Exact dimer ground states of a spin-(2, 2, ½, ½) chain with two dimers per cell

Each cell n ∈ ℤ has spins aₙ, bₙ, cₙ and dₙ of lengths 2, 2, ½ and ½ (ħ = 1), in that order. With Tₙ = aₙ + bₙ and Uₙ = cₙ + dₙ,

H = D + λV, D = Σₙ [0.5 Tₙ² + 0.5 Uₙ²], V = Σₙ [dₙ·Tₙ₊₁ + bₙ·Uₙ − aₙ₊₁·Uₙ].

Singlets on these dimers have energy 0. Bracket the range −λ₋ ≤ λ ≤ λ₊ in which no state is lower.

Bounds are rounded outwards (lower ones down, upper ones up), but values after ≈ are rounded to the nearest. Percentages come from the printed bounds.

If C is a spin, or a sum of spins, outside a dimer of total spin T, and has length at most ℓ, then −r T²/2 ≤ C·T ≤ ℓ T²/2, with r = 1 for ℓ = ½ and ℓ + 1 otherwise, the triplet being the worst case. H ≥ 0 as long as each dimer's term in D pays for its terms in λV.

For λ > 0, the terms of V, grouped by dimer, obey dₙ₋₁·Tₙ ≥ −Tₙ²/2 and bₙ·Uₙ − aₙ₊₁·Uₙ ≥ −(3 + 2) Uₙ²/2, so λ₊ ≥ 1/5. H is also the sum of the translates of

0.5 T₂² + 0.25 U₁² + 0.25 U₂² + λ[d₁·T₂ + b₂·U₂ − a₂·U₁],

which on c₁…d₂ first turns negative at |λ| = 1.0909 for total spin 0, 0.3823 for 1, 0.3639 for 2 and 0.9013 for 3 (and no sooner for any other), so λ₊ ≥ 0.363.

Any state with ⟨λV⟩ < 0 wins once |λ| > ⟨D⟩/|⟨V⟩|. Trial states that gained little or nothing are left out. As a product state that repeats every two cells, couple a₁ + c₁ (spin 5/2) with b₁ to total spin ½, pointing up, so that ⟨a₁·b₁⟩ = −28/5, ⟨b₁·c₁⟩ = −7/5, ⟨aᶻ₁⟩ = 14/15, ⟨cᶻ₁⟩ = 7/30 and ⟨bᶻ₁⟩ = −2/3; couple d₁ + a₂ (spin 5/2) with b₂ to total spin ½, pointing up, so that ⟨d₁·b₂⟩ = −7/5, ⟨a₂·b₂⟩ = −28/5, ⟨dᶻ₁⟩ = 7/30, ⟨aᶻ₂⟩ = 14/15 and ⟨bᶻ₂⟩ = −2/3; couple c₂ with d₂ to a singlet, so that ⟨c₂·d₂⟩ = −3/4. Per cell this has ⟨D⟩ = 361/450 and ⟨V⟩ = −119/75, so λ₊ ≤ 361/714 ≈ 0.5056. The best state of a finite run, with singlets elsewhere, gives λ₊ ≤ 0.4150 on a₁…b₂ (total spin 1) and 0.4118 on c₁…b₃ (1). Matrix-product states of bond dimension χ give λ₊ ≤ 1.5669/4.0302 ≤ 0.3888 (χ = 4) and 1.4385/3.8118 ≤ 0.3774 (χ = 8). The shares printed above for c₁…d₂ are rounded, so its optimized bound below is higher. Sharing each term among its copies in a cluster, equally or optimally, gives these lower bounds on λ₊:

best cluster tried of each length | equal shares | optimized | short of 0.3774 by | time
b₁…b₂ | 0.268 | 0.268 | 29% | 0.05 s
c₁…d₂ | 0.363 | 0.364 | 3.6% | 0.04 s
c₁…a₃ | 0.262 | 0.364 | 3.6% | 0.1 s
c₁…b₃ | 0.263 | 0.365 | 3.3% | 3 s

So 0.365 ≤ λ₊ ≤ 0.3774. The lower bound comes from the row c₁…b₃, and the upper from the state with χ = 8, by separate certificates that are not printed.

For λ < 0, the terms of −V, grouped by dimer, obey −dₙ₋₁·Tₙ ≥ −(1/2) Tₙ²/2 and aₙ₊₁·Uₙ − bₙ·Uₙ ≥ −(3 + 2) Uₙ²/2, so λ₋ ≥ 1/5. H is also the sum of the translates of

0.5 T₂² + 0.25 U₁² + 0.25 U₂² + λ[d₁·T₂ + b₂·U₂ − a₂·U₁],

which on c₁…d₂ first turns negative at |λ| = 0.4082 for total spin 1, 0.3829 for 2, 0.7679 for 3 and 1.3929 for 4 (and no sooner for any other), so λ₋ ≥ 0.382.

As a product state that repeats every cell, couple c₁ + b₂ (spin 5/2) with a₂ to total spin ½, pointing up, so that ⟨c₁·a₂⟩ = −7/5, ⟨a₂·b₂⟩ = −28/5, ⟨cᶻ₁⟩ = 7/30, ⟨bᶻ₂⟩ = 14/15 and ⟨aᶻ₂⟩ = −2/3; point d₁ up. Per cell this has ⟨D⟩ = 19/15 and ⟨V⟩ = 574/225, so λ₋ ≤ 285/574 ≈ 0.4965. Finite runs give λ₋ ≤ 0.4431 on a₁…b₂ (total spin 1) and 0.4403 on c₁…b₃ (1). Matrix-product states give λ₋ ≤ 1.5256/3.7476 ≤ 0.4071 (χ = 4) and 1.4047/3.5499 ≤ 0.3958 (χ = 8). The shares printed above for c₁…d₂ are rounded, so its optimized bound below is higher. Clusters give these lower bounds on λ₋:

best cluster tried of each length | equal shares | optimized | short of 0.3958 by | time
b₁…b₂ | 0.339 | 0.339 | 14% | 0.05 s
c₁…d₂ | 0.382 | 0.383 | 3.2% | 0.05 s
b₁…d₂ | 0.269 | 0.383 | 3.2% | 0.2 s
c₁…b₃ | 0.297 | 0.385 | 2.7% | 4 s

So 0.385 ≤ λ₋ ≤ 0.3958. The lower bound comes from the row c₁…b₃, and the upper from the state with χ = 8, by separate certificates that are not printed.